Grand potential of free fermions on a three-dimensional net with coordination 4 and 5 at T = 1/4

The infinite net has sites A, B and C in each cell (r₁,r₂,r₃). The bonds are A–B, A–B(1,0,0), A–C, A–C(0,1,0), A–C(0,0,−1), B–C, B–C(−1,0,0) and their translates, where a bare letter means cell 0. Spinless fermions hop with the one-particle matrix h, whose elements are −1 on every bond, with site energies 0 on A, C and 2 on B measured from the chemical potential. With Boltzmann's constant 1, bound W = 1/3 − T ln 2 − Ω, where Ω is the grand potential per site.

Bounds are rounded outwards (lower ones down, upper ones up), and the gaps between them come from the printed numbers.

Over h's eigenvalues ε, Ω = ⟨ε⟩/2 − T⟨ln 2cosh(ε/2T)⟩. So W is the mean of g(x) = (1/4) ln cosh(2√x) over the spectrum of x = h². As a sum of T ln(1 + x/ν²) over Matsubara frequencies ν, g has derivatives of alternating sign. The absolute entries of h map the site weights (4, 5, 4) to (22, 26, 22), at most 11/2 times as much, so x ≤ 121/4.

Summing the squares in a row of hᵏ gives the diagonal of h²ᵏ.
At A and C, h²: 5×1² = 5; h⁴: 5² + 2² + 16×1² = 45; h⁶: 2×11² + 2×9² + 5² + 13×2² + 26×1² = 507; h⁸: 45² + 26² + 4×17² + 4×16² + 2×15² + 2×14² + 4×10² + 7×4² + 8×3² + 28×2² + 30×1² = 6449.
At B, h²: 2² + 4×1² = 8; h⁴: 8² + 2×2² + 12×1² = 84; h⁶: 20² + 4×11² + 2×6² + 8×2² + 32×1² = 1020; h⁸: 84² + 2×38² + 4×17² + 8×16² + 12×4² + 8×3² + 24×2² + 24×1² = 13532.

For k = 0, 1, …, the moments mₖ = ⟨xᵏ⟩ begin 1, 6, 58, 678, 8810, 122446, 1783182, 26883114. The means of (121/4 − x)xᵏ begin 97/4, 247/2, 2153/2, 23399/2, 288113/2, 3841619/2.

A Gauss, Radau or Lobatto rule replaces the spectrum by a few weighted nodes with the same moments up to order K, fixing none, one or both ends of x's range as nodes. The others are the roots of a polynomial that is orthogonal under the weight which vanishes at those ends. The rule integrates a Hermite interpolant of g, whose remainder has one sign, so rules with a node at 0 give lower bounds and the others upper bounds.
K = 1: Lobatto gives (97/121) g(0) + (24/121) g(121/4), so W ≥ 0.511.
   Gauss gives g(6), so W ≤ 1.052.
K = 2: Radau gives (11/29) g(0) + (18/29) g(29/3), so W ≥ 0.857.
   Radau gives 0.9639 g(494/97) + (352/9761) g(121/4) ≈ 0.921 + 0.093, so W ≤ 1.014.
K = 3: Lobatto gives 0.33328 g(0) + 0.65797 g(2153/247) + 0.0087512 g(121/4) ≈ 0 + 0.8573 + 0.0225, so W ≥ 0.879.
   Gauss, from the roots of x² − 15x + 32, gives 0.6523 g((15 − √97)/2) + 0.3477 g((15 + √97)/2) ≈ 0.411 + 0.553, so W ≤ 0.964.
K = 4: Radau, from the roots of 22x² − 423x + 1603, gives (341/1603) g(0) + 0.5710 g(5.191) + 0.21630 g(14.036) ≈ 0 + 0.5515 + 0.3677, so W ≥ 0.919.
   Radau, from the roots of 86823x² − 1206121x + 2288288, gives 0.60492 g(2.2673) + 0.39315 g(11.624) + 0.001929 g(121/4) ≈ 0.3510 + 0.6021 + 0.0050, so W ≤ 0.959.
K = 5: Lobatto, from the roots of 143018x² − 2598233x + 9099261, gives 0.1952 g(0) + 0.5540 g(4.738) + 0.2503 g(13.43) + 0.0004655 g(121/4) ≈ 0 + 0.507 + 0.415 + 0.001, so W ≥ 0.923.
   Gauss, from the roots of 682x³ − 16489x² + 100333x − 108032, gives 0.4280 g(1.366) + 0.4335 g(7.646) + 0.1385 g(15.17) ≈ 0.177 + 0.524 + 0.246, so W ≤ 0.947.

Gaps are relative to the last row's midpoint, W ≈ 0.939, and some odd K are skipped.
K | W ≥ | W ≤ | gap/W
6 | 0.932 | 0.946 | 1.5%
7 | 0.9334 | 0.9419 | 0.91%
8 | 0.9364 | 0.9414 | 0.53%
10 | 0.9379 | 0.9399 | 0.21%
12 | 0.93846 | 0.93928 | 0.087%
14 | 0.93866 | 0.93901 | 0.037%
These rules and 14 exact moments took 0.4 s. The high-temperature series begins 3 − 58/3 + 3616/15 − 239632/63 ≈ −3579, with growing terms. Over a range of T, K = 8 gives:
T | W ≥ | W ≤
1 | 0.571031 | 0.571034
1/2 | 0.79108 | 0.79153
1/4 | 0.9364 | 0.9414
1/8 | 1.013 | 1.026
1/16 | 1.052 | 1.070

The derivatives of ½√x tanh(√x/2T) and of √x alternate too. At K = 14, the first gives the energy −0.7653 ≤ ⟨H − μN⟩ ≤ −0.7634 per site, hence for the entropy s = (⟨H − μN⟩ − Ω)/T, 0.0532 ≤ s ≤ 0.0623. The second gives −0.7747 ≤ Ω ≤ −0.7677 at T = 0.